The ground-state spin of Mn₁₅ as a ring of 5 linked triangles

All 15 sites are Mn³⁺ (s = 2). H = Σ J Sᵢ·Sⱼ over 20 bonds (model values, cm⁻¹):
J = 10 on 1–3, 4–6, 7–9, 10–12, 13–15
J = 4 on 1–2, 2–3, 4–5, 5–6, 7–8, 8–9, 10–11, 11–12, 13–14, 14–15
J = −4 on 1–15, 3–4, 6–7, 9–10, 12–13
Without diagonalizing, which total spin from 0 to 30 has the least energy E(S)? M is the total Sᶻ.

Bounds are rounded outwards (lower ones down, upper ones up). Differences and the percentage come from the printed bounds.

Lieb–Mattis fails on the loop 1–2–3–1, with its 3 antiferromagnetic bonds. A best collinear state turns 3, 4, 9, 10, 13 down and frustrates 1–2, 5–6, 7–8, 11–12, 12–13, 14–15, for an energy −440 + 2×96 = −248 and |M| = 10. Others tie with it at |M| = 2 and 6. A matrix-product state certifies E(0) ≤ −354.34. Any sector with a lower bound above that is out.

Split H − 18M into solvable pieces, whose minima add up to a lower bound. S(A) sums the spins on the sites A, and a ⊗ b → c gives the sizes of two spins and of their sum. M′ is a piece's own M:
  6 S₁·S₃ − 6M′ is least at 2 ⊗ 2 → 0: 6×(−6) − 6×0 = −36; likewise S₄·S₆, S₇·S₉, S₁₀·S₁₂ and S₁₃·S₁₅
  −4 S₁·S₁₅ is least at 2 ⊗ 2 → 4: 4×(−4) = −16; likewise S₃·S₄, S₆·S₇, S₉·S₁₀ and S₁₂·S₁₃
  2 S(1,2,3)² − 12M′ is least at spin 2: 2×6 − 12×2 = −12; likewise S(4,5,6)², S(7,8,9)², S(10,11,12)² and S(13,14,15)²
Bonds in several pieces get their full J: 6 + 4 = 10 on 1–3 (and bonds equivalent by symmetry). The pieces' fields total 12 + 6 = 18 on 1, 3, 4, 6, 7, 9, 10, 12, 13, 15; 12 on 2, 5, 8, 11, 14. The field missing on single spins costs at most 5×6×2 = 60. Subtract the squares' s(s+1) terms, 180. The sum is −5×36 − 5×16 − 5×12 − 60 − 180 = −560, so at M = S, E(S) ≥ −560 + 18S. That reaches −354.34 at S ≈ 11.43, and excludes S ≥ 12.

A moment bound minimizes ⟨H⟩ requiring only ⟨O†O⟩ ≥ 0 for spin polynomials O of a given degree (at degree 3, scalars and vectors on connected sites), and that S² acts as S(S+1) in the moments used. Optimality adds two facts about a sector's lowest state: ⟨[H, Sᵢ·Sⱼ×Sₖ]⟩ = 0, and ⟨[O, [H, O]]⟩ ≥ 0 for O = Σ c Sᵢ·Sⱼ. Certified bounds on E(S) (costs are for S = 0), with a dash where one wasn't run:
S | multiplets | degree 1 (14 moments, <0.1 s) ≥ | degree 2 (609, 0.8 s) ≥ | + optimality (609, 1 s) ≥ | + degree 3 (1288, 3 s) ≥ | trial ≤
0 | 3.5×10⁷ | −441.86 | −361.21 | −360.63 | −356.86 | −354.34
1 | 1.0×10⁸ | −441.73 | −361.23 | −360.64 | −356.88 | −353.98
2 | 1.6×10⁸ | −441.45 | −361.22 | −360.61 | −356.84 | −353.62
3 | 2.0×10⁸ | −440.98 | −361.18 | −360.52 | −356.72 | −352.96
4 | 2.3×10⁸ | −440.26 | −361.04 | −360.29 | −356.47 | −352.56
5 | 2.4×10⁸ | −439.19 | −360.69 | −359.80 | −356.01 | −352.28
6 | 2.3×10⁸ | −437.61 | −359.92 | −358.77 | −355.08 | −351.05
7 | 2.2×10⁸ | −435.28 | −357.98 | −356.70 | – | −349.18
8 | 1.9×10⁸ | −431.91 | −354.25 | – | – | –
9 | 1.6×10⁸ | −427.23 | −348.53 | – | – | –
10 | 1.3×10⁸ | −420.99 | −340.48 | – | – | –
11 | 9.8×10⁷ | −413.05 | −329.59 | – | – | –
The spins not listed are already excluded.

Degree 1 removes none; degree 2 removes S = 8 to 11; optimality removes none; degree 3 removes none. E(0) is enclosed to 2.52 cm⁻¹ (0.71% of 354.34). The bounds don't decide among S = 0 to 7. The trial energy for S = 1 is 0.36 cm⁻¹ above that for 0, and E(1) is enclosed to 2.9.

Uncertified, symmetrized ⟨Sᵢ·Sⱼ⟩ at S = 0 in the last relaxation (trial state in brackets), for one bond of each symmetry class: −1.22 (−1.18) on 1–2, −4.89 (−4.87) on 1–3, 3.16 (3.17) on 1–15.